Closed-walk bounds for the Γ-matrix Kitaev model on a 2/7-depleted simple cubic lattice, K = (3, 3, 1, 1)

Spins 3/2, each with five anticommuting Hermitian matrices Γ that square to 1, sit on an infinite simple cubic lattice with 2/7 of its sites removed. Its 3D cell has five sites (A1, A2, B1, B2, C), and B2(1,0,0) is B2 shifted by (1,0,0) cells. Each cell's ten bonds form four symmetry classes:
class 1, K₁ = 3: A1–B2, A1–B2(1,0,0), A2–B1, A2–B1(−1,0,0) (making chains)
class 2, K₂ = 3: A1–A2(0,−1,0), A1–A2(1,−1,0) (making chains)
class 3, K₃ = 1: B1–C, B2–C(0,−1,1) (making three-site paths)
class 4, K₄ = 1: A1–B1, A2–B2 (making dimers)
A site uses a different Γ for each of its bonds in H = Σ K ΓᵢΓⱼ. Bound the ground-state energy per site, e, without assuming a flux sector.

Bounds are rounded outwards (lower ones down, upper ones up). Gaps come from the printed bounds.

Kitaev's mapping turns H into free Majorana fermions with conserved bond signs uᵢⱼ = −uⱼᵢ = ±1. For the best signs, e = −⟨|ε|⟩/2, averaged over the eigenvalues ε of Mᵢⱼ = iKuᵢⱼ. Row sums show |ε| ≤ 13. The moments μₙ = ⟨εⁿ⟩ count closed walks, and odd loops cancel against their reverses. Let w₁, w₂, w₃, w₄, w₅, w₆ be the mean product of iu around these loops, from −1 (π flux) to 1:
w₁: A1–B2(1,0,0)–A1(1,0,0)–A2(1,−1,0), two squares a cell
w₂: A1–B1–A2–B2, two squares a cell
w₃: A1–A2(0,−1,0)–B1(0,−1,0)–A2(1,−1,0)–A1(1,0,0)–B2(1,0,0), two hexagons a cell
w₄: A1–B1–A2(1,0,0)–A1(0,1,0)–A2–B2, four hexagons a cell
w₅: A1–B2–A2–A1(0,1,0)–A2(1,0,0)–B2(1,0,0), two hexagons a cell
w₆: A1–B2–A2–B1–A2(1,0,0)–B2(1,0,0), two hexagons a cell
With ΣK² = 37 at A1, 20 at B1 and 2 at C,
  μ₂ = 116/5
  μ₄ = 6104/5 + (1296/5)w₁ + (144/5)w₂
  μ₆ = 385508/5 + 36936w₁ + (20304/5)w₂ + (17496/5)w₃ + (3888/5)w₄ + (1944/5)w₅ + (1944/5)w₆
  μ₈ = 26505992/5 + (19694016/5)w₁ + (2251296/5)w₂ + (3335904/5)w₃ + (824256/5)w₄ + 77760w₅ + (347328/5)w₆ + (1167696/5)v
where −1 ≤ v ≤ 1 averages the 43 further loops a cell that 8 steps can trace.

Cauchy–Schwarz gives e ≥ −√μ₂/2 ≥ −2.4084. An even polynomial that touches t = |ε| from above at 5/2 and 15/2 uses more:
  2671875 + 587500t² − 9200t⁴ + 64t⁶ − 2400000t = (2t − 5)²(2t − 15)²(475 + 80t + 4t²) ≥ 0.
Averaging gives 2400000⟨|ε|⟩ ≤ 50025087/5 − 20736w₁ − (25344/5)w₂ + (1119744/5)w₃ + (248832/5)w₄ + (124416/5)w₅ + (124416/5)w₆, which is at most 51771519/5, at w₁ = −1, w₂ = −1, w₃ = 1, w₄ = 1, w₅ = 1 and w₆ = 1. So e ≥ −17257173/8000000 > −2.1572.

For a trial sector, take u = 1 along each bond as listed, but −1 on A2–B1(−1,0,0), A2–B2, A1(0,0,1)–B2(0,0,1), A1(0,0,1)–B2(1,0,1) and A2(0,0,1)–B1(−1,0,1), repeated by (2,0,0), (1,0,1) and (0,1,0). Then w₁ = −1, w₂ = −1, w₃ = 1, w₄ = 1, w₅ = −1 and w₆ = 1, and this sector has μ₄ = 4664/5 and μ₆ = 201908/5. Hölder's inequality gives e ≤ −√(μ₂³/μ₄)/2 ≤ −1.8293, and polynomials under |ε| of degree 8 and 32 give −1.9272 and −2.0183. An uncertified band sum is −2.0308.

Any even polynomial above |ε| on [0, 13] bounds e from below once every loop is given its worst flux. A linear program picks one of each degree, and Sturm's theorem checks it. The last two columns describe the uncertified optimum, and like the gap they use the loop relations.
degree | loop types | e ≥ | with loop relations | relative gap to −2.0183 | touches at t | w₁, w₂, w₃, w₄
2 | 0 | −2.4084 | −2.4084 | 19% | 4.8 | –
4 | 2 | −2.3408 | −2.3408 | 16% | 4.5, 13.0 | −1, −1
6 | 6 | −2.1524 | −2.1443 | 6.2% | 2.7, 7.4 | −0.67, −0.67, 1, 1
8 | 20 | −2.1510 | −2.1155 | 4.8% | 2.3, 7.0, 13.0 | −0.71, −1, 1, 0.71
10 | 95 | −2.1454 | −2.0828 | 3.2% | 1.7, 6.4, 8.5 | −0.95, −0.95, 1, 1
Loops of types 2 and 4 merge into one of type 5, whose sign is their product. That relation requires −w₂ + w₄ + w₅ ≤ 1. Without the relations, the optimum at degree 6 has w₂ = −1, w₄ = 1 and w₅ = 1, which makes the left side 3.

The best lower bound is the table's entry for degree 10 with loop relations, from a separate polynomial that isn't printed. So −2.0828 ≤ e ≤ −2.0183. At degree 10 with the loop relations, w₁ ≥ 0.26 would force e ≥ −2.0182, so over 37% of those squares have π flux; and w₃ ≤ −0.56 would force e ≥ −2.0176, so over 22% of those hexagons have zero flux. The 0.0645 between the bounds is too wide for this energy argument to fix the sign of w₁, w₂ or w₃. Only w₁, w₂ and w₃ were tested in this way.